Weighted cluster bounds for the Hubbard model of poly(1,4-fulvenylene)

An infinite chain of C6H4 units is modelled by one π orbital on each of the sites A, B, C, D, E, F (carbon). Each cell's bonds, with the far end's cell offset in brackets, are of five types:
  α: A–B, C–D, with t = 2.6
  β: E–F, with t = 2.6
  γ: A–E, D–E, with t = 2.2
  δ: B–C, with t = 2.2
  ζ: D–A(1), with t = 2.2
Coordination numbers are 3 for A, D and E, 2 for B and C, and 1 for F.

  H = −Σ_bonds t T_ij + Σ_sites (U/2) q_i²,

with T_ij = Σ_σ (c†_iσ c_jσ + h.c.) and q_i = n_i − 1. Here U = 5. Energies are in eV. There is n = 1 electron per site, and e is the ground-state energy per site. How well do clusters of 2 to 8 sites, and stars, bound e from below?

Bounds are rounded outwards (lower ones down, upper ones up), and levels are rounded down unless marked “about”. Unless stated otherwise, gaps and percentages come from the printed numbers.

Single bonds. Sharing each site's terms equally among its bonds writes H as a sum of two-site operators h.
  α, 2 per cell (1 = A, 2 = B): h = −2.6 T_12 + (5/6) q_1² + 1.25 q_2². With N = 0 to 4 electrons the lowest levels are 25/12, −47/30, −4.2617, −47/30 and 25/12.
  β, 1 per cell (1 = E, 2 = F): h = −2.6 T_12 + (5/6) q_1² + 2.5 q_2². The levels are 10/3, −1.0637, −3.7939, −1.0637 and 10/3.
  γ, 2 per cell (1 = A, 2 = E): h = −2.2 T_12 + (5/6)(q_1² + q_2²). The levels are 5/3, −41/30, −3.6449, −41/30 and 5/3.
  δ, 1 per cell (1 = B, 2 = C): h = −2.2 T_12 + 1.25(q_1² + q_2²). The levels are 2.5, −0.95, −3.3242, −0.95 and 2.5.
  ζ, 1 per cell (1 = D, 2 = A): the same h as γ.
The minima add, so e ≥ [2 × (−4.2617) − 3.7939 + 2 × (−3.6449) − 3.3242 − 3.6449]/6 ≥ −4.4294.

Stars. Give each site its own terms and half of each of its bonds. Its neighbours then enter through a single orbital 2, with hopping ½√(Σt²).
  A and D: Σt² = 2.6² + 2 × 2.2², so h = −√4.11 T_12 + 2.5 q_1², with lowest level −2.9930 at N = 2.
  B and C: Σt² = 2.6² + 2.2², so h = −√2.9 T_12 + 2.5 q_1², with lowest level 1.25 − 0.45√65 ≥ −2.3781 at N = 2.
  E: Σt² = 2.6² + 2 × 2.2², so h = −√4.11 T_12 + 2.5 q_1², with lowest level −2.9930 at N = 2.
  F: Σt² = 2.6², so h = −1.3 T_12 + 2.5 q_1², with lowest level −1.6349 at N = 2.
So e ≥ [2 × (−2.9930) + 2 × (−2.3781) − 2.9930 − 1.6349]/6 ≥ −2.5617.

Upper bounds come from trial states. Uncorrelated sites, filled at random so as to minimize just the on-site terms, have energy 0. A Hartree–Fock state (local spins up to 0.13, hardly any net spin) gives e ≤ −1.9612. Matrix-product states of bond dimension 16, 40 and 100 give e ≤ −2.1048, −2.1408 and −2.1456. A gap is the distance from a lower bound to −2.1456, relative to the energy 2.1456 gained over the uncorrelated sites.

Anderson's clusters. Averaging a ground state over the lattice's symmetries keeps its energy and gives equivalent terms equal means. The equivalent sites are A ~ D and B ~ C. So if a cluster operator h has the same total coefficient, for each type of term, as one cell of H − μ Σ q_i, then 6e = ⟨h⟩, which is at least the lowest level λ of h over all sectors of particle number and Sᶻ. Each bound has its own best μ, and a cluster's means refer to a mixture of the lowest states of h with the right density. Several clusters (I, II, …) may share h, and then their λ add. In equal sharing, each of them counts once for every symmetric copy that it has per cell. The table gives the lower bound on e when each total is shared equally, and when the shares are optimized. Sites are named by position, so B1 is site B of cell 1.
row | sites | shape | bonds | largest sector | equal weights | optimized | gap | seconds
(a) | A0 B0 E0; A0 E0 F0; A0 B0 C0; C0 D0 A1 | path; path; path; path | 1α 1γ; 1β 1γ; 1α 1δ; 1α 1ζ | 9 | −3.0326 | −2.9078 | 36% | 0.2
(b) | A0 B0 C0; A0 E0 F0; C0 D0 A1 | path; path; path | 1α 1δ; 1β 1γ; 1α 1ζ | 9 | −3.0912 | −3.0052 | 40% | 0.2
(c) | C0 D0 E0 A1; A0 D0 E0 F0; A0 B0 C0 D0 | star; star; path | 1α 1γ 1ζ; 1β 2γ; 2α 1δ | 36 | −2.6555 | −2.4438 | 14% | 0.4
(d) | C0 D0 E0 F0 A1; A0 B0 C0 D0 E0 | tree; 5-ring | 1α 1β 1γ 1ζ; 2α 2γ 1δ | 100 | −2.5853 | −2.4373 | 14% | 0.5
(e) | B0 C0 D0 E0 A1; A0 B0 D0 E0 F0 | tree; tree | 1α 1γ 1δ 1ζ; 1α 1β 2γ | 100 | −2.8013 | −2.4283 | 13% | 0.9
(f) | B0 C0 D0 E0 F0 A1; A0 B0 C0 D0 E0 F0 | tree; 5-ring, one dangling site | 1α 1β 1γ 1δ 1ζ; 2α 1β 2γ 1δ | 400 | −2.5567 | −2.3516 | 9.6% | 2
(g) | A0 B0 C0 D0 E0 F0 A1 | 5-ring, two dangling sites | 2α 1β 2γ 1δ 1ζ | 1225 | −2.3366 | −2.2616 | 5.4% | 2
(h) | D0 A1 B1 C1 D1 E1 F1 A2 | 5-ring, three dangling sites | 2α 1β 2γ 1δ 2ζ | 4900 | −2.2969 | −2.2446 | 4.6% | 9
With equal weights (e) loses to some smaller cluster. Optimized, (g) with 7 sites beats every equal-weight row.

Number the sites as listed, from 1. Row (b) has bonds α 12, δ 23 in I, β 23, γ 12 in II and α 12, ζ 23 in III. Its optimized weights, at μ = 0, round to
  h on I = −2.56 T_12 − 2.2 T_23 + 0.1 q_1² + 4.29 q_2² − 0.05 q_3².
  h on II = −2.6 T_23 − 4.4 T_12 + 1.79 q_1² + 2.5 q_2² + 2.5 q_3².
  h on III = −2.64 T_12 − 2.2 T_23 + 3.41 q_2² − 0.3 q_3² + 0.76 q_1².
With 0, 1, 2, … electrons the lowest levels are about 4.34, −1.81, −4.917, −4.918, −4.917, −1.81, 4.34 on I; 6.79, −0.57, −6.41, −7.910, −6.41, −0.57, 6.79 on II; 3.87, −1.78, −5.202, −5.203, −5.202, −1.78, 3.87 on III. The proved minima give e ≥ [−4.9182 − 7.9101 − 5.2027]/6 ≥ −3.0052.

Row (c) has bonds α 12, γ 23, ζ 24 in I, β 34, γ 13 23 in II and α 12 34, δ 23 in III. Its optimized weights, at μ = 0, round to
  h on I = −2.89 T_12 − 1.86 T_23 − 2.2 T_24 + 4.57 q_2² + 0.06 q_1².
  h on II = −2.6 T_34 − 2.54(T_13 + T_23)/2 + 2.5 q_3² + 2.5 q_4².
  h on III = −2.31(T_12 + T_34)/2 − 2.2 T_23 + 0.43(q_1² + q_4²)/2 + 4.94(q_2² + q_3²)/2.
The levels are about 4.63, −2.34, −6.155, −6.170, −6.170, −6.170, −6.155, −2.34, 4.63 on I; 5.00, −0.41, −4.15, −4.369, −4.369, −4.369, −4.15, −0.41, 5.00 on II; 5.37, 0.42, −2.97, −3.62, −4.124, −3.62, −2.97, 0.42, 5.37 on III. The proved minima give e ≥ [−6.1698 − 4.3686 − 4.1244]/6 = −2.4438.

Row (d) has bonds α 12, β 34, γ 23, ζ 25 in I and α 12 34, γ 15 45, δ 23 in II. Its optimized weights, at μ = −0.53, round to
  h on I = −2.29 T_12 − 2.6 T_34 − 3.05 T_23 − 2.2 T_25 + 4.13 q_2² − 0.21 q_5² + 0.29 q_1² + 2.38 q_3² + 2.5 q_4² − 0.06 q_2 + 0.01 q_5 − 0.01 q_1 + 0.19 q_3 + 0.53 q_4.
  h on II = −2.91(T_12 + T_34)/2 − 1.35(T_15 + T_45)/2 − 2.2 T_23 + 1.08(q_1² + q_4²)/2 + 4.71(q_2² + q_3²)/2 + 0.12 q_5² + 1.11(q_1 + q_4)/2 + 1.07(q_2 + q_3)/2 + 0.34 q_5.
The levels are about 8.43, 0.75, −5.06, −7.58, −9.242, −9.242, −9.237, −7.28, −4.25, 1.94, 9.75 on I; 3.39, −1.12, −4.31, −4.92, −5.29, −5.384, −5.380, −3.46, −1.33, 2.87, 8.43 on II. The proved minima give e ≥ [−9.2423 − 5.3837]/6 ≥ −2.4377. A separate certificate, not shown, has less rounded coefficients, and its own minima over all particle numbers give −2.4373.

Row (g) has bonds α 12 34, β 56, γ 15 45, δ 23, ζ 47. In its certificate, at μ = 0.13, h is the sum over rows of the coefficient times the average of the operators.
operators | equal share | mean at equal shares (uncertified) | optimized coefficient, rounded
T_ij on α bonds, total −5.2:
  T_12 | 1/2 | 1.50 | −1.32
  T_34 | 1/2 | 1.18 | −3.88
T_ij on γ bonds, total −4.4:
  T_15 | 1/2 | 0.77 | −1.5
  T_45 | 1/2 | 0.61 | −2.9
q_i² on A and D, total 5:
  q_1² | 1/3 | 0.36 | 0.21
  q_4² | 1/3 | 0.40 | 4.69
  q_7² | 1/3 | 0.28 | 0.1
q_i² on B and C, total 5:
  q_2² | 1/2 | 0.36 | 2.03
  q_3² | 1/2 | 0.32 | 2.97
q_i on A and D, total −0.26:
  q_1 | 1/3 | 0.02 | 0.1
  q_4 | 1/3 | 0.01 | −0.08
  q_7 | 1/3 | −0.03 | −0.28
q_i on B and C, total −0.26:
  q_2 | 1/2 | 0.02 | −0.11
  q_3 | 1/2 | 0.03 | −0.15
The terms that leave no choice add −2.6 T_56 − 2.2 T_23 − 2.2 T_47 + 2.5 q_5² + 2.5 q_6² − 0.13 q_5 − 0.13 q_6.
The levels are about 15.78, 6.29, −1.27, −5.83, −9.30, −11.74, −13.33, −13.570, −13.567, −12.58, −10.73, −6.82, −2.15, 5.01, 14.22. The proved minimum gives e ≥ −13.5696/6 = −2.2616. Equal weights let ⟨T_12⟩ exceed ⟨T_34⟩ by 0.32, and the optimum brings both to about 1.27.

Reweighting (g) gains 0.0750, or 39% of its gap at equal weights. By the unrounded bounds of separate runs, reweighting only T_ij gives 38% of that gain, only q_i² gives 29% and only q_i gives 1%. Reweighting all but T_ij gives 33%, all but q_i² gives 39% and all but q_i gives 96%.

The gap 0.1160 of (g) splits among the terms of H by the difference of their uncertified means:
term | coefficient per site | mean in the bound | in the best trial state | part of the gap
T_ij on α bonds | −13/15 | 1.270 | 1.446 | −0.153
T_ij on β bonds | −13/30 | 1.565 | 1.621 | −0.024
T_ij on γ bonds | −11/15 | 0.703 | 0.636 | 0.049
T_ij on δ bonds | −11/30 | 1.113 | 0.855 | 0.095
T_ij on ζ bonds | −11/30 | 1.188 | 0.762 | 0.156
q_i² on A and D | 5/6 | 0.365 | 0.366 | 0.001
q_i² on B and C | 5/6 | 0.355 | 0.346 | −0.008
q_i² on E | 5/12 | 0.361 | 0.353 | −0.003
q_i² on F | 5/12 | 0.302 | 0.310 | 0.003

Result: −2.2446 ≤ e ≤ −2.1456 eV, a gap of 4.6%. The lower bound comes from row (h), by a separate certificate that is not shown. The best mean-field energy found, −1.9612, is too high by 0.1844 to 0.2834.